Zero-point isotope shift between ³²S⁷⁹Br and ³²S⁸¹Br

The ²Π state of ³²S⁷⁹Br, not rotating and with electron spin ignored, is modelled in cm⁻¹ on the whole line by

H = −1.896626 d²/dx² + V, V = 26780y² + 300y³ + 800y⁴ − 500y⁵, y = 1 − e⁻ˣ < 1.

Here x = 1.6(r − 2.148) for a bond length r in Å, and the reduced mass 22.75384 u gives the kinetic coefficient K = 1.896626. V was fitted to CCSD(T)/def2-TZVPP energies from 1.95 to 2.46 Å (rms error 0.8 cm⁻¹ about its unrounded minimum) and made to keep a single well outside that range; the rounded numbers define H.

For ³²S⁸¹Br (reduced mass 22.91699 u) V is the same and K = 1.883124. With E(K) the lowest eigenvalue, bound Δ = E(1.896626) − E(1.883124), and the rms spread of r in ³²S⁷⁹Br. All claims are about this model, not about experiment.

Bounds, including derived ones and any figure marked "at least", are rounded outwards (lower ones down, upper ones up). Percentages of Δ come from the printed bounds, and ⟨V⟩ is the printed upper bound less the kinetic energy.

Sturm's theorem gives V ≥ 26754y², a Morse curve, so at each K used below

E(K) ≥ √(26754K) − K/4.

This is 224.786 for ³²S⁷⁹Br and 223.986 for ³²S⁸¹Br. The state exp(−px − be⁻ˣ) has kinetic energy Kp/2. For ³²S⁷⁹Br, p = 118.41 and b = 118.9 give 112.289742 and ⟨V⟩ ≈ 112.653870, so E ≤ 224.943612, with energy variance 0.04647. For ³²S⁸¹Br, p = 118.81 and b = 119.3 give 111.866981 and ⟨V⟩ ≈ 112.276026, so E ≤ 224.143007, with energy variance 0.03778. From V ≥ 26800y² − 3, the next levels are at least 669 and 666.7. Temple's inequality subtracts 0.04647/444.06 and 0.03778/442.56, leaving the lower bounds 224.943507 and 224.142921.

Subtracting gives 0.64 ≤ Δ ≤ 0.96 with the Morse bound. But H is linear in K, so E(K) is concave, and the slope Δ/0.013502 lies between those of chords reaching a distance h further out on either side, to fictitious masses. Errors in E are then multiplied by 0.013502/h, while curvature costs more as h grows. With h = 0.08, the Morse formula gives E(1.976626) ≥ 229.468 and E(1.803124) ≥ 219.187, so

(229.468 − 224.943612)/0.08 ≤ Δ/0.013502 ≤ (224.143007 − 219.187)/0.08, or 0.763 ≤ Δ ≤ 0.837.

The table repeats this with three grades of bound on E, each also calculated at the fictitious masses. The last multiplies the trial state by a sextic in y (7 ms per mass), which gives [224.9435691, 224.9435692] and [224.1429721, 224.1429722] for the two real ones.

Δ from | Morse | Temple | Temple, 7 functions
subtraction | [0.64, 0.96] | [0.80050, 0.80070] | [0.8005969, 0.8005971]
h = 0.9 | [0.71, 0.94] | [0.72, 0.94] | [0.72, 0.94]
h = 0.3 | [0.761, 0.844] | [0.769, 0.837] | [0.769, 0.837]
h = 0.08 | [0.763, 0.837] | [0.790, 0.811] | [0.790, 0.811]
h = 0.02 | [0.69, 0.91] | [0.7969, 0.8043] | [0.7970, 0.8042]
h = 0.004 | [0.2, 1.4] | [0.7983, 0.8028] | [0.7987, 0.8025]

With the Morse bound, chords at h = 0.08 narrow the width from 40% of Δ to 9.2%. With Temple's, subtraction (0.025% of Δ) beats the best chords (0.56%, at h = 0.004). With 7 functions, subtraction (2.5×10⁻⁵% of Δ) beats the best chords (0.47%, at h = 0.004). The table's best ends give 0.8005969 ≤ Δ ≤ 0.8005971 cm⁻¹. The harmonic rule √26780·(√1.896626 − √1.883124) = 0.803633 is too high by at least 0.0030; less the Morse term 0.013502/4 it is 0.800258, too low by at least 0.00033.

The slope dE/dK is ⟨−d²/dx²⟩. Chords to K = 1.896626 ± 0.002, with 11 functions, put it between 59.172 and 59.205, so Heisenberg's inequality gives Var x ≥ 1/(4·59.205). In the other direction, the sum rule Σₙ(Eₙ − E₀)|x₀ₙ|² = 1.896626 gives Var x ≤ 1.896626/(E₁ − E₀). From V ≥ 26800y² − 3, E₂ ≥ 1112, and Lehmann's method with 10 functions proves E₁ − E₀ ≥ 447.176. Dividing by the scale 1.6 Å⁻¹, the rms spread of r in ³²S⁷⁹Br lies in [4.0613, 4.0704] pm. A grid solution has 4.0661 pm, with 0.42% of the sum rule beyond n = 1 (both uncertified). The harmonic value 4.05422 pm is too low by at least 0.0070 pm.

Gaps and ratios use the printed bounds unless stated. Intermediate decimals and uncertified values are each rounded from full precision, but the Morse term is subtracted from the harmonic rule as printed.